Moment hierarchy for the mixed-spin (1, 2) Heisenberg model on a partly bond-decorated maple-leaf lattice, J = (0.3, 1, 1, 1)

Spins 1 (A sites) and 2 (B sites) sit on the infinite maple-leaf lattice with an extra site on each bond of one kind. Its 2D cell has twelve sites (A1 to A6, B1 to B6), and B3(−1,0) is B3 shifted by (−1,0) cells. Each cell's 21 bonds form four symmetry classes:
class 1, J₁ = 0.3: A1–B4, A2–B3, A3–B1, A4–B6, A5–B2, A6–B5 (making dimers)
class 2, J₂ = 1: A1–B1, A2–B5, A3–B2, A4–B3(−1,0), A5–B4, A6–B6(1,0) (making dimers)
class 3, J₃ = 1: A1–A6(−1,−1), A2–A5, A3–A4 (original bonds, making dimers)
class 4, J₄ = 1: A1–A2, A1–A4(0,−1), A2–A3(1,0), A3–A6(−1,−1), A4–A5, A5–A6 (original bonds, making hexagons)
H = Σ J Sᵢ·Sⱼ counts each bond once, with ħ = 1. Bound the ground-state energy per site, e.

Bounds and proved ranges are rounded outwards (lower ends down, upper ends up). Gaps and percentages come from the printed numbers.

Let c₁, c₂, c₃, c₄ be the means of ⟨S·S⟩ over each class. Then e = 0.15 c₁ + 0.5 c₂ + 0.25 c₃ + 0.5 c₄. Squares give a first bound. Their four-spin terms cancel by S×S = iS, and an unbonded pair is given its extreme S·S.
Let S be A1's spin, and L₁ the spin of B4, L₂ the spin of B1, L₃ the spin of A6(−1,−1) and L₄ the sum over A2, A4(0,−1). For U = −4.7 S − 0.28 L₁ − L₂ − 0.47 L₃ − 0.47 L₄ + iS×(0.28 L₁ + L₂ + 0.47 L₃ + 0.47 L₄) and V = 4.7 + S·(0.28 L₁ + L₂ + 0.47 L₃ + 0.47 L₄),
  0 ≤ U†·U + V² = 66.27 + 7.6608 S·L₁ + 25.2 S·L₂ + 12.5913 S·L₃ + 12.5913 S·L₄ + 0.2352 L₁² + 1.68 L₁·L₂ + 0.7896 L₁·L₃ + 0.7896 L₁·L₄ + 3L₂² + 2.82 L₂·L₃ + 2.82 L₂·L₄ + 0.6627 L₃² + 1.3254 L₃·L₄ + 0.6627 L₄².
On average S·L₁ = c₁, S·L₂ = c₂, S·L₃ = c₃, S·L₄ = 2c₄, L₁² = 6, L₁·L₂ ≤ 4, L₁·L₃ ≤ 2, L₁·L₄ ≤ 4, L₂² = 6, L₂·L₃ ≤ 2, L₂·L₄ ≤ 4, L₃² = 2, L₃·L₄ ≤ 2 and L₄² ≤ 6, so 7.6608 c₁ + 25.2 c₂ + 12.5913 c₃ + 25.1826 c₄ ≥ −122.0112.
Multiplying by 0.01984 gives e ≥ −2.42071 + R, with the remainder R = −0.002 c₁ + 0.00004 c₂ + 0.00019 c₃ + 0.00038 c₄ (rounded away from zero). Since c₁ ≤ 2, c₂ ≥ −3, c₃ ≥ −2 and c₄ ≥ −2, R ≥ −0.00526. So e ≥ −2.4260.

Any state bounds e from above. These repeat a unit along the given cell vectors, perhaps with commuting or disjoint gates on top, so that interval arithmetic can evaluate them on the infinite lattice.
optimized unit | repeated by | e ≤
twelve unentangled spins | (1,0) (0,1) | −2.05 + 10⁻⁶
twelve spins with 21 commuting gates exp(−iθSᶻSᶻ), one a bond, in local axes | (1,0) (0,1) | −2.2925
three 8-site clusters | (1,2) (1,0) | −2.2675
three 8-site clusters joined by three 3-site and one 2-site gate | (1,2) (1,0) | −2.2982

The matrix ⟨P†Q⟩ over any list of operators is positive semidefinite in every state. A ground state averaged over symmetries keeps its energy, so entries can be equated under translations and 6 point operations, and many vanish or coincide by spin symmetries and time reversal. Optimizing over the remaining entries, or moments, is a semidefinite program, whose dual certificate is verified in interval arithmetic. Lists are centred on A1 and B1, with 1 included, and reach is the sum of an operator's sites' distances from the centre, in bonds. For example, with A1, B4, B1 as sites 0 to 2, the matrix's real part, summed over components, includes
P \ Q | S₀ | S₁ | S₂ | iS₀×S₁ | iS₀×S₂
S₀ | 2 | c₁ | c₂ | −c₁ | −c₂
S₁ | c₁ | 6 | ⟨S₁·S₂⟩ | c₁ | 0
S₂ | c₂ | ⟨S₁·S₂⟩ | 6 | 0 | c₂
iS₀×S₁ | −c₁ | c₁ | 0 | 12 − c₁ − ⟨(S₀·S₁)²⟩ | 2⟨S₁·S₂⟩ − Re⟨(S₀·S₁)(S₀·S₂)⟩
iS₀×S₂ | −c₂ | 0 | c₂ | 2⟨S₁·S₂⟩ − Re⟨(S₀·S₁)(S₀·S₂)⟩ | 12 − c₂ − ⟨(S₀·S₂)²⟩

rung | operators added (how many at each centre) | moments | e ≥ | relative gap to −2.2982 | uncertified c₁, c₂, c₃, c₄ | seconds
1 | Sᵢ to reach 1 (6+3) | 13 | −3.7517 | 63% | −3.46, −3.46, −2.00, −2.00 | <0.1
2 | Sᵢ to reach 2 (17+10) | 55 | −3.7517 | 63% | −3.46, −3.46, −2.00, −2.00 | <0.1
3 | Sᵢ·Sⱼ on bonds to reach 3 (19+10) | 156 | −3.7517 | 63% | −3.46, −3.46, −2.00, −2.00 | <0.1
4 | Sᵢ×Sⱼ on bonds to reach 3 (19+10) | 325 | −2.4146 | 5.1% | −2.09, −2.59, −1.08, −1.08 | <0.1
5 | rank-2 SᵢSⱼ on bonds to reach 3 (19+10) | 325 | −2.4146 | 5.1% | −2.09, −2.59, −1.08, −1.08 | <0.1
6 | products of spins two steps apart to reach 2 (63+24) | 1217 | −2.3534 | 2.4% | −1.98, −2.55, −1.04, −1.04 | 0.6
7 | three-spin products to reach 2 (40+4) | 1348 | −2.3508 | 2.3% | −1.98, −2.55, −1.04, −1.04 | 1
8 | Sᵢ to reach 5 (86+76); Sᵢ·Sⱼ on bonds to reach 5 (45+31) | 4039 | −2.3414 | 1.9% | −1.97, −2.54, −1.04, −1.03 | 14
Rank 2 is the symmetric traceless part of the tensor product, and pairs two steps apart get all three products. Three-spin products live on connected triples, as Sᵢ(Sⱼ·Sₖ) and Sᵢ·(Sⱼ×Sₖ). The levels of a bond require c₁ ≥ −3, but rungs 1, 2 and 3 have −3.46, −3.46 and −3.46. Rung 4 has −2.09.

Starting from rung 7's −2.3508, each group of operators is either dropped or extended by one shell, and the extensions' gains were used to choose rung 8:
operators | e ≥ if dropped | next reach (how many) | moments | e ≥ if extended
Sᵢ | −2.4029 | 3 (34+26) | 1648 | −2.3468
Sᵢ·Sⱼ on bonds | −2.3563 | 5 (45+31) | 1817 | −2.3506
Sᵢ×Sⱼ on bonds | −2.4244 | 5 (45+31) | 2286 | −2.3495
rank-2 SᵢSⱼ on bonds | −2.3508 | 5 (45+31) | 2755 | −2.3508
products of spins two steps apart | −2.3674 | not run | – | –
three-spin products | −2.3534 | 3 (96+36) | 2416 | −2.3487
Dropping Sᵢ×Sⱼ on bonds costs most, 0.0736 or 140% of that rung's gap. Of the extensions that were run, that of Sᵢ gains most, 0.004 or 7.6% of that rung's gap.

Rung 8 raises the −2.4260 worked out above to −2.3414, with a separate certificate that isn't printed. So −2.3414 ≤ e ≤ −2.2982, which is 0.2482 to 0.2914 below the unentangled state's −2.05. Quantum Monte Carlo on 768 sites at temperature 1/20 gives an uncertified −2.3262 ± 0.0004, 35% of the way from the lower bound to the upper. Minimizing and maximizing a mean under rung 7 and e ≤ −2.2982 bounds it too.
symmetry-averaged mean | rung 8, uncertified | best trial state | proved range
c₁ | −1.968 | −1.832 | −2.347 to −1.509
c₂ | −2.543 | −2.527 | −2.787 to −2.236
c₃ | −1.038 | −1.043 | not run
c₄ | −1.030 | −0.999 | −1.210 to −0.796
S·S on A1–B6(0,−1) (2 steps) | 1.879 | not run | ≥ 1.467
S·S on A1–A3 (2 steps) | 0.865 | not run | 0.621 to 0.987
S·S on A1–B2 (3 steps) | −1.788 | not run | −2.257 to −1.187
S·S on A1–A4 (3 steps) | −0.817 | not run | not run
S·S on A1–B3(−1,0) (4 steps) | 1.777 | not run | not run

At other values of J₁, rung 7 and a state with commuting gates, its repeating unit and angles chosen afresh for each row, give these bounds, beside the rung's uncertified means:
J₁ | e ≥ | e ≤ | relative gap | c₁ | c₂ | c₃ | c₄ | S·S on A1–B6(0,−1)
−0.3 | −2.0133 | −1.8448 | 9.1% | 0.97 | −2.67 | −0.38 | −0.88 | 0.18
−0.1 | −1.9974 | −1.9291 | 3.5% | −1.36 | −2.66 | −0.96 | −0.99 | 1.69
0.1 | −2.1615 | −2.1032 | 2.8% | −1.79 | −2.60 | −1.03 | −1.02 | 1.86
0.5 | −2.5562 | −2.4945 | 2.5% | −2.12 | −2.50 | −1.04 | −1.03 | 1.91
0.7 | −2.7743 | −2.7070 | 2.5% | −2.23 | −2.44 | −1.03 | −1.02 | 1.91
1.1 | −3.2388 | −3.1573 | 2.6% | −2.40 | −2.34 | −1.00 | −0.99 | 1.89